Weighted Anderson clusters for a spin-(½, 1, ½) Heisenberg strip with three sites, one square and two pentagons per cell

Each cell n ∈ ℤ has spins aₙ, bₙ and cₙ of lengths ½, 1 and ½ (ħ = 1), and

H = Σₙ [0.5 (aₙ·bₙ + bₙ·cₙ₊₁ + cₙ·bₙ₊₁) + aₙ·aₙ₊₁ + 2 bₙ·cₙ].

Bound the ground-state energy per cell, e, by sharing each coupling among its copies in a finite cluster, equally and then optimally.

Gaps come from the printed, rounded bounds.

If the translates of K add up to H, then e is at least K's lowest level. All bounds are verified and rounded outwards. On the consecutive sites a₁, b₁, c₁, a₂, b₂, c₂ (written a₁…c₂), equal shares give

K = (1/4) (a₁·b₁ + a₂·b₂) + a₁·a₂ + b₁·c₁ + b₂·c₂ + (1/2) (b₁·c₂ + c₁·b₂).

The sectors of K begin at −2.746 for total spin 0 (6 multiplets), −3.1085 for 1 (13), −1.925 for 2 (11), −0.299 for 3 (5) and 2 for 4 (1). So e ≥ −3.109.

On a₁…a₃, equal shares give

K = (1/4) (a₁·b₁ + a₂·b₂) + (1/2) (a₁·a₂ + a₂·a₃ + b₁·c₂ + c₁·b₂) + b₁·c₁ + b₂·c₂.

The sectors of K begin at −2.9801 for total spin ½ (19 multiplets), −2.840 for 3/2 (24), −1.926 for 5/2 (16), −0.299 for 7/2 (6) and 2 for 9/2 (1). So e ≥ −2.981.

The lowest multiplet has ⟨a₁·b₁⟩ = −0.83 and ⟨a₂·b₂⟩ = −0.10; ⟨a₁·a₂⟩ = −0.21 and ⟨a₂·a₃⟩ = −0.66; ⟨b₁·c₁⟩ = −0.886 and ⟨b₂·c₂⟩ = −0.918. To first order, moving part of a positive coupling to a copy with a higher mean raises the level. Optimizing and rounding gives

K = 0.16 a₁·b₁ + 0.34 a₂·b₂ + 0.58 a₁·a₂ + 0.42 a₂·a₃ + b₁·c₁ + b₂·c₂ + 0.5 b₁·c₂ + 0.5 c₁·b₂.

The sectors of K begin at −2.899 for total spin ½, −2.9084 for 3/2, −1.933 for 5/2, −0.302 for 7/2 and 2 for 9/2. So e ≥ −2.909. This cluster's −2.903 in the table below uses the shares before rounding.

Matrix-product states of bond dimension χ give e ≤ −2.542 (χ = 2), −2.695 (χ = 4), −2.732 (χ = 8), −2.743 (χ = 16) and −2.745 (χ = 32 to 48). For 8 of the 16 clusters tried, picked by their results, the table has the lower bound with equal shares, that level's total spin, and the bound with optimized shares. A gap is the distance to −2.745 as a fraction of |e| ≈ 2.745.

cluster | spins | states | equal shares | total spin | gap | optimized | gap | time
a₁…c₂ | 6 | 144 | −3.109 | 1 | 13% | −3.109 | 13% | 0.02 s
a₁…a₃ | 7 | 288 | −2.981 | ½ | 8.6% | −2.903 | 5.8% | 0.04 s
c₁…a₄ | 8 | 576 | −3.002 | 0 | 9.4% | −2.903 | 5.8% | 0.04 s
a₁…b₃ | 8 | 864 | −2.945 | 3/2 | 7.3% | −2.837 | 3.4% | 0.08 s
b₁…c₃ | 8 | 864 | −3.068 | 3/2 | 12% | −3.035 | 11% | 0.07 s
a₁…c₃ | 9 | 1728 | −2.931 | 1 | 6.8% | −2.824 | 2.9% | 0.2 s
a₁…a₄ | 10 | 3456 | −2.888 | 3/2 | 5.2% | −2.811 | 2.4% | 0.3 s
a₁…b₄ | 11 | 10368 | −2.860 | 3/2 | 4.2% | −2.798 | 1.9% | 0.9 s

So −2.798 ≤ e ≤ −2.745. The lower bound comes from the row a₁…b₄, by a separate certificate that is not printed. Optimized, a₁…b₃ already beats the −2.860 of eleven spins with equal shares. The cluster b₁…c₃, which cuts a₁·b₁, a₁·a₂, b₀·c₁, c₀·b₁ on the left and a₃·a₄, b₃·c₄, c₃·b₄ on the right, leaves an optimized gap of 0.290, which is 3.2 times the 0.092 of a₁…b₃, which cuts a₀·a₁, b₀·c₁, c₀·b₁ on the left and a₃·a₄, b₃·c₃, b₂·c₃, b₃·c₄ on the right. On a₁…c₃ optimizing gains 0.107. With the rest kept equal, reweighting aₙ·bₙ, bₙ·cₙ₊₁ and cₙ·bₙ₊₁ alone recovers 71% of the unrounded gain; aₙ·aₙ₊₁ alone, under 0.1%; bₙ·cₙ alone, 3% (separate gains need not add up).

On a₁…b₄, the rounded shares below, listed from left to right, prove e ≥ −2.799. This cluster's −2.798 in the table above uses the shares before rounding. At the optimum, some state of the lowest level gives all copies of a term one mean. The means are uncertified.

term | copies' means at equal shares | new shares | common mean at the optimum | trial state
aₙ·bₙ | −0.58, 0.01, −0.30, −0.79 | 0.07, 0.21, 0.17, 0.05 | −0.194 | −0.250
aₙ·aₙ₊₁ | −0.46, −0.44, −0.37 | 0.27, 0.48, 0.25 | −0.462 | −0.399
bₙ·cₙ | −0.96, −0.92, −0.93 | 0.12, 1.27, 0.61 | −0.937 | −0.940
bₙ·cₙ₊₁ | −0.38, −0.43 | 0.37, 0.13 | −0.366 | −0.342
cₙ·bₙ₊₁ | −0.35, −0.39, −0.19 | −0.01, 0.36, 0.15 | −0.365 | −0.342

Periodic rings have the uncertified energies per cell −2.6663 for 3 cells (above [−2.798, −2.745]) and −2.7770 for 4 (inside).

With coupling J on aₙ·bₙ, bₙ·cₙ₊₁ and cₙ·bₙ₊₁, the cluster a₁…a₃ has these rounded best shares. The upper bounds use χ ≤ 16.

J | equal-share bound | shares of aₙ·bₙ | aₙ·aₙ₊₁ | bₙ·cₙ | e ≥ | e ≤
0.25 | −2.674 | 0.08, 0.17 | 0.52, 0.48 | 1, 1 | −2.638 | −2.549
0.75 | −3.404 | 0.3, 0.45 | 0.7, 0.3 | 1, 1 | −3.286 | −3.011
1 | −3.920 | 0.4, 0.6 | 0.9, 0.1 | 1, 1 | −3.756 | −3.360
1.5 | −5.132 | 0.5, 1 | 1, 0 | 1, 1 | −5.001 | −4.280